The magnetization curve of the spin-(1, 3/2, ½) Heisenberg chain of edge-sharing pentagons

Each cell n ∈ ℤ has spins aₙ, bₙ and cₙ of lengths 1, 3/2 and ½ (ħ = 1), and

H = H₀ − h Sᶻ_total, with H₀ = Σₙ [aₙ·bₙ₊₁ − 0.25 (bₙ·cₙ + cₙ·aₙ₊₁) + aₙ·bₙ].

Bound M, the ground state's Sᶻ per cell, for h ≥ 0.

Bounds on energies, M and h are rounded outwards (lower ones down, upper ones up). Widths come from the printed bounds.

Let e(h) be the ground-state energy per cell. At h = 1.6, the translates of

K = a₁·b₂ − 0.25 b₁·c₁ − 0.25 c₁·a₂ + 0.25 a₁·b₁ + 0.75 a₂·b₂ − aᶻ₁ − 0.6 aᶻ₂ − 1.6 bᶻ₂ − 1.6 cᶻ₁

add up to H. The lowest sectors of K begin at −5.279 for total Sᶻ = −½ (53 states), −5.543 for ½ (53), −5.6993 for 3/2 (43) and −5.673 for 5/2 (28). So e(1.6) ≥ −5.700.

Below, L ≤ e comes in the same way from clusters of up to seven spins, with the best added operator that cancels between translates. These are separate certificates, which are not printed, and L(1.6) = −5.665 improves on the bound from K. A matrix-product state with ⟨H₀⟩ ≤ ε and magnetization m (both rounded safely) gives e ≤ U = ε − hm, rounded up. Reversing all spins shows that M ≥ 0 for h > 0. A ground state at h is a trial state at h′, so (h′ − h)M ≤ U(h) − L(h′), and the best h′ on each side gives the last column. A cluster certificate proves M = 3 for h > 4.876.

h | ε | m | U | L | proved M
0 | −3.9357 | 1 | −3.9357 | −4.074 | within ±1.09
0.4 | −3.9357 | 1 | −4.3357 | −4.465 | 0.65 to 1.11
0.8 | −3.9357 | 1 | −4.7357 | −4.865 | 0.82 to 1.17
1.2 | −3.9357 | 1 | −5.1357 | −5.265 | 0.88 to 1.26
1.6 | −3.7914 | 1.0929 | −5.54 | −5.665 | 0.91 to 1.49
2 | −3.3989 | 1.3121 | −6.0231 | −6.143 | 0.97 to 1.67
2.4 | −2.9556 | 1.5135 | −6.588 | −6.726 | 1.15 to 1.88
2.8 | −2.4264 | 1.7171 | −7.2342 | −7.355 | 1.36 to 2.07
3.2 | −1.8019 | 1.9251 | −7.9622 | −8.089 | 1.54 to 2.25
3.6 | −1.097 | 2.1324 | −8.7736 | −8.888 | 1.77 to 2.46
4 | −0.294 | 2.3437 | −9.6688 | −9.756 | 1.97 to 2.61
4.4 | 0.5952 | 2.5554 | −10.6485 | −10.75001 | 2.23 to 2.76
4.8 | 1.8869 | 2.8349 | −11.7206 | −11.75001 | 2.45 to 2.98
5.2 | 2.6875 | 3 | −12.9125 | −12.9125 | 3

The trial states stay at m ≈ 1 (1/3 of saturation) from h = 0 to 1.2, but with U − L up to 0.1383 there, M is held only loosely. The trial state at h = 0 has, averaged over n, ⟨aᶻₙ⟩ = −0.641, ⟨bᶻₙ⟩ = 1.145, ⟨cᶻₙ⟩ = 0.496, ⟨aₙ·bₙ₊₁⟩ = −1.927, ⟨bₙ·cₙ⟩ = 0.597, ⟨cₙ·aₙ₊₁⟩ = −0.258 and ⟨aₙ·bₙ⟩ = −1.924.

At h = 0.8, the rows 0 and 1.6 give (−4.074 + 4.7357)/0.8 ≤ M ≤ (−4.7357 + 5.665)/0.8. That interval depends on the cluster (a run of sites in the order a₁, b₁, c₁, a₂, …) as follows. The row a₁…b₂ beats the −5.700 of K on the same cluster, because K has only simple weights and no other added operator.

best of up to three clusters of each length, by the sum of both L | L(0) | L(1.6) | M(0.8) | width, as a part of saturation | time
a₁…b₂ | −4.091 | −5.666 | 0.80 to 1.17 | 12% | 0.4 s
c₁…b₃ | −4.078 | −5.665 | 0.82 to 1.17 | 12% | 1 s
first table (up to 7 spins) | −4.074 | −5.665 | 0.82 to 1.17 | 12% | 5 s

The rounded table can't prove an exactly flat plateau, but it limits how wide one can be. A state of magnetization M has ⟨H₀⟩ ≥ L + hM for every row of the first table. To be a ground state it must lie at or below every trial energy, which is possible only between the fields listed here for chosen values of M.

M | ⟨H₀⟩ ≥ | lowest h | highest h
0 | −4.074 | 0 | (−3.9357 + 4.074)/1 ≤ 0.14
1 | −4.065 | 0 | (−3.3989 + 4.065)/(1.3121 − 1) ≤ 2.14
2 | −1.688 | (−1.688 + 2.4264)/(2 − 1.7171) ≥ 2.61 | (−0.294 + 1.688)/(2.3437 − 2) ≤ 4.06